Quantum Max Cut on a 5-regular graph with 6 vertices and 15 edges, with weights

On 6 qubits, hᵢⱼ = (1 − SWAPᵢⱼ)/2 projects on a singlet. Bound the top eigenvalue λ of Σ w hᵢⱼ over the 15 edges:
w = 2 on 1–6, 2–6, 3–6, 4–6, 5–6
w = 1 on 1–2, 1–3, 1–4, 1–5, 2–3, 2–4, 2–5, 3–4, 3–5, 4–5

Bounds are rounded outwards (lower ones down, upper ones up). Percentages come from the printed bounds.

Any state's score bounds λ from below. A maximum cut, {1,5,6} | {2,3,4}, misses 1–5, 1–6, 2–3, 2–4, 3–4, 5–6, and scores 12/2 as a product state. Singlets on the matching 1–2, 3–4, 5–6 leave 1/4 on the other edges, and score 4 + 16/4 = 8.

From above, a star of d edges has Σh ≤ (d+1)/2, so the positive parts of 2⟨h⟩ − 1 form a fractional matching. Its dual, yᵢ + yⱼ ≥ w with y = 3/2 on {6} and 1/2 on {1…5}, gives λ ≤ (20 + 4)/2 = 12.

Squares of Hermitian operators are nonnegative, and expand by h² = h and {hᵢⱼ, hᵢₖ} = (hᵢⱼ + hᵢₖ − hⱼₖ)/2.
  (2 − (h₁₆ + h₂₆ + h₃₆ + h₄₆ + h₅₆))² = 4 − (h₁₆ + h₂₆ + h₃₆ + h₄₆ + h₅₆) − 0.5(h₁₂ + h₁₃ + h₁₄ + h₁₅ + h₂₃ + h₂₄ + h₂₅ + h₃₄ + h₃₅ + h₄₅), weight 2
The weighted sum is ≥ 0, with constant 2×4 = 8. Each coefficient of −h should reach w:
  10 edges like 1–2: 2×0.5 = 1
  1–6, 2–6, 3–6, 4–6, 5–6: 2×1 = 2
So λ ≤ 8.

The matching state attains this, so λ = 8 exactly, and the stars are 50% off. At level k of a hierarchy, a semidefinite program finds the best sum of squares of degree-k polynomials in Paulis or swaps:
  Pauli level 1 (2 moments): λ ≤ 8.3751, 4.7% off
  swap level 1 (4 moments): λ ≤ 8.00001, <0.001% off

Total spin 3 scores 0. For each lower total spin S, the top eigenvalue, and its bound from swap level 1 with ⟨hS²⟩ = S(S+1)⟨h⟩ imposed:
  S = 2, irrep [5,1], dimension 6 − 1 = 5: 6; bound 6.001
  S = 1, irrep [4,2], dimension 15 − 6 = 9: 7.5; bound 7.501
  S = 0, irrep [3,3], dimension 20 − 15 = 5: 8; bound 8.001
Only S = 0 has a bound reaching λ.